Proving the ground-state spin of a seven-site cluster with 13 bonds as the repulsion varies

The seven sites have one orbital each, and the 13 bonds are 1–2–3–4–5–6, 1–4, 1–5, 1–6, 1–7, 2–5, 3–6, 3–7 and 5–7. The Hamiltonian is H = −t Σ hᵢⱼ + U Σ nᵢ↑nᵢ↓ + V Σ (nᵢ − 1)(nⱼ − 1), where hᵢⱼ = Σσ (c†ᵢσ cⱼσ + h.c.) hops along a bond. Here t = −1 and V = 1 on the bonds, so energies are in units of |t|.

E(S) is the finite model's lowest energy with seven electrons and total spin S. Which spin is lowest at each point of 1.5 ≤ U ≤ 8?

Lower bounds are rounded down (after a tiny safety margin that can shift even round values), intervals where the spin is proved are rounded inwards, and those that contain a crossing outwards. Percentages come from the printed intervals.

The one-electron levels are −3.176, −1, 0 (three times), 0.327 and 3.848, so seven free electrons leave an open shell, with three in the three orbitals at 0. Values on a grid prove nothing in between, but each E is a minimum of functions linear in U, and so is concave. It therefore lies above the chord through any two lower bounds, between their points, and below the straight line ⟨H(U)⟩ of any one trial state, whose slope is that state's number of doubly occupied sites. The lower bounds below come from verified Cholesky factorizations (the numbers of multiplets are 784 for S = 1/2 and 392 for S = 3/2; 1.3 s in all), and the lines from the lowest state at each point, rounded upwards.

U | E(1/2) ≥ | line above E(1/2) | E(3/2) ≥ | line above E(3/2) | other spins ≥
1.5 | −8.7124 | −12.2833 + 2.3807U | −7.2992 | −9.4947 + 1.4638U | −6.3289
2.65 | −6.0527 | −11.991 + 2.241U | −6.0355 | −8.6483 + 0.9861U | −5.4115
2.8 | −5.7664 | −8.676 + 1.0393U | −5.8894 | −8.5838 + 0.9624U | −5.2967
3 | −5.5631 | −8.5432 + 0.9934U | −5.7001 | −8.4913 + 0.9305U | −5.1457
4 | −4.8281 | −6.887 + 0.5148U | −4.8500 | −7.9306 + 0.7702U | −4.4285
4.1 | −4.7770 | −6.8568 + 0.5073U | −4.7738 | −7.867 + 0.7545U | −4.3606
5 | −4.3493 | −6.5721 + 0.4446U | −4.1585 | −6.6252 + 0.4934U | −3.7841
8 | −3.2697 | −5.5688 + 0.2875U | −2.9757 | −5.4321 + 0.3071U | −2.3622

The lines above E(1/2) from U = 5 and 8 meet at U ≈ 6.3864, at a height of −3.7327. The nearest rival chord, under E(3/2), is at −3.6119 there and clears both ends too, so S = 1/2 on that whole interval. Between U = 2.65 and 2.8, the chord under E(3/2) minus the line −11.991 + 2.241U above E(1/2) goes from 0.01685 to −0.1732, which gives S = 1/2 from 2.65 up to 2.6632. Between U = 2.8 and 2.65, the chord under E(1/2) minus the line −8.5838 + 0.9624U above E(3/2) goes from 0.12268 to −0.01926, which gives S = 3/2 from 2.8 down to 2.671. The points were chosen one at a time, each near the middle of a long stretch that was still open. Using every interval's chords and the lines from its two ends, they decide this much:

point added | proved | share of the range left open
1.5 and 8 | S = 1/2 on (1.5, 2.32) and (7.23, 8) | 76%
4 | S = 1/2 on (1.5, 2.5) and (6.39, 8); S = 3/2 on (3.98, 4.05) | 59%
5 | S = 1/2 on (1.5, 2.5) and (4.13, 8); S = 3/2 on (3.98, 4.07) | 24%
3 | S = 1/2 on (1.5, 2.57) and (4.13, 8); S = 3/2 on (2.89, 4.07) | 5.8%
2.8 | S = 1/2 on (1.5, 2.59) and (4.13, 8); S = 3/2 on (2.71, 4.07) | 2.8%
2.65 | S = 1/2 on (1.5, 2.663) and (4.126, 8); S = 3/2 on (2.67, 4.074) | 0.91%
4.1 | S = 1/2 on (1.5, 2.6632) and (4.088, 8); S = 3/2 on (2.6691, 4.0858) | 0.12%

The doublet and the quartet cross somewhere in 2.6632 ≤ U ≤ 2.6691. At U = 2.65 their lines' slopes are 2.241 and 0.9861, so raising U favours the quartet. The quartet and the doublet cross somewhere in 4.0858 ≤ U ≤ 4.0880. At U = 4.1 their lines' slopes are 0.7545 and 0.5073, so raising U favours the doublet.